Free energy of a mixed-spin Heisenberg cluster on a ring of 7

Quantum spins a, c, e, g of size 1/2 and b, d, f of size 2 have H = ΣJ S·S′ = a·b + b·c + c·d + d·e + e·f + f·g + 3 a·g. With ħ and Boltzmann's constant 1, bound F = −T ln Z at T = 2.

Bounds are rounded outwards (lower ones down, upper ones up), and the gaps between them come from the printed numbers.

There are 2⁴ × 5³ = 2000 states. With X = S(S + 1) = 3/4 and 6, the means mₙ of Hⁿ over them are m₁ = 0, m₂ = ΣJ²XX′/3 = (6×(3/4)×6 + 9×(3/4)²)/3 = 171/16 and, with no triangles, m₃ = −ΣJ³XX′/6 = −(6×(3/4)×6 + 27×(3/4)²)/6 = −225/32. Exact integer traces give the next ones as 73797/256, −145149/256, 45790671/4096, −313218507/8192.

Adding angular momenta, a·b ≥ −3/2, 3 a·g ≥ −9/4, c·(b + d) ≥ −5/2, e·(d + f) ≥ −5/2 and f·g ≥ −3/2, so H ≥ −41/4. Parallel spins give the ceiling 27/4.

Z/2000 is the mean over the spectrum of φ(x) = exp(−(1/2)x), whose derivatives alternate in sign. A Gauss, Radau or Lobatto rule replaces the spectrum by a few weighted nodes with the same first K moments. It fixes none, one or both of those two ends as nodes, and the others are the roots of an orthogonal polynomial. By Hermite's remainder it overestimates Z if it has a node at −41/4, and otherwise underestimates it.
K = 2: Radau gives (171/1852) φ(−41/4) + 0.9077 φ(171/164) ≈ 15.53 + 0.54, so F ≥ −20.756.
   Radau gives (81/100) φ(−19/12) + (19/100) φ(27/4) ≈ 1.7877 + 0.0065, so F ≤ −16.370.
K = 3: Lobatto gives 0.04342 φ(−41/4) + 0.8270 φ(−27/52) + (185/1428) φ(27/4) ≈ 7.302 + 1.072 + 0.004, so F ≥ −19.454.
   Gauss, from the roots of 304x² + 200x − 3249, gives 0.4499 φ(−3.615) + 0.5501 φ(2.957) ≈ 2.742 + 0.125, so F ≤ −17.308.
K = 4: Radau, from the roots of 2160x² − 2584x − 18909, gives 0.01781 φ(−41/4) + 0.5582 φ(−2.420) + 0.42402 φ(3.6167) ≈ 2.995 + 1.872 + 0.070, so F ≥ −18.396.
   Radau, from the roots of 3984x² + 13464x − 25411, gives 0.28373 φ(−4.7284) + 0.6468 φ(1.349) + 0.06951 φ(27/4) ≈ 3.018 + 0.329 + 0.002, so F ≤ −17.619.
K = 5: Lobatto, from the roots of 765456x² + 1133832x − 5636743, gives 0.0097198 φ(−41/4) + 0.39056 φ(−3.5535) + 0.54740 φ(2.0723) + 0.05232 φ(27/4) ≈ 1.6346 + 2.3085 + 0.1942 + 0.0018, so F ≥ −18.043.
   Gauss, from the roots of x³ + 1.7837x² − 25.799x − 12.032, gives 0.1545 φ(−5.845) + 0.5864 φ(−0.4557) + 0.2591 φ(4.517) ≈ 2.872 + 0.736 + 0.027, so F ≤ −17.783.
K = 6: Radau, from the roots of x³ − 0.5022x² − 23.06x + 7.979, gives 0.004992 φ(−41/4) + 0.2371 φ(−4.730) + 0.5573 φ(0.3452) + 0.2006 φ(4.887) ≈ 0.840 + 2.524 + 0.469 + 0.017, so F ≥ −17.898.
   Radau, from the roots of x³ + 5.00798x² − 14.9025x − 32.5972, gives 0.09781 φ(−6.526) + 0.48750 φ(−1.6012) + 0.3802 φ(3.119) + 0.03452 φ(27/4) ≈ 2.556 + 1.086 + 0.080 + 0.001, so F ≤ −17.830.

Twenty traces took 2 s. Gaps are relative to −T ln 2000 − F, which is 2.65 at the last row's midpoint, and K = 11 is skipped.
K | F ≥ | F ≤ | gap
6 | −17.898 | −17.830 | 2.6%
7 | −17.862 | −17.845 | 0.64%
8 | −17.8516 | −17.8483 | 0.12%
9 | −17.84962 | −17.84902 | 0.023%
10 | −17.849247 | −17.849150 | 0.0037%
12 | −17.8491769 | −17.8491748 | 7.9×10⁻⁵%
For the lower bound at K = 6, the bond-by-bond floor −45/4 gives −17.916, and the floor −8.18 from a certified diagonalization gives −17.866.

The susceptibility has χT = tr M²e^(−H/T)/Z, with M = ΣSᶻ. The same rules bound that trace, on the spectrum weighted by M², and it is divided by the opposite bound on Z. The mean of M² over all states is ΣX/3 = 7, that of M²H is (2/9)ΣJXX′ = 51/8, and higher powers of H give 335/4, 17697/128, 602761/256, 6658079/2048. With K = 12:
T | F ≥ | F ≤ | χT ≥ | χT ≤
8 | −61.489 | −61.488 | 6.277 | 6.278
4 | −31.774 | −31.773 | 5.717 | 5.718
2 | −17.850 | −17.849 | 5.060 | 5.061
1 | −12.051 | −12.049 | 4.79 | 4.81
1/2 | −9.93 | −9.81 | 3.95 | 6.35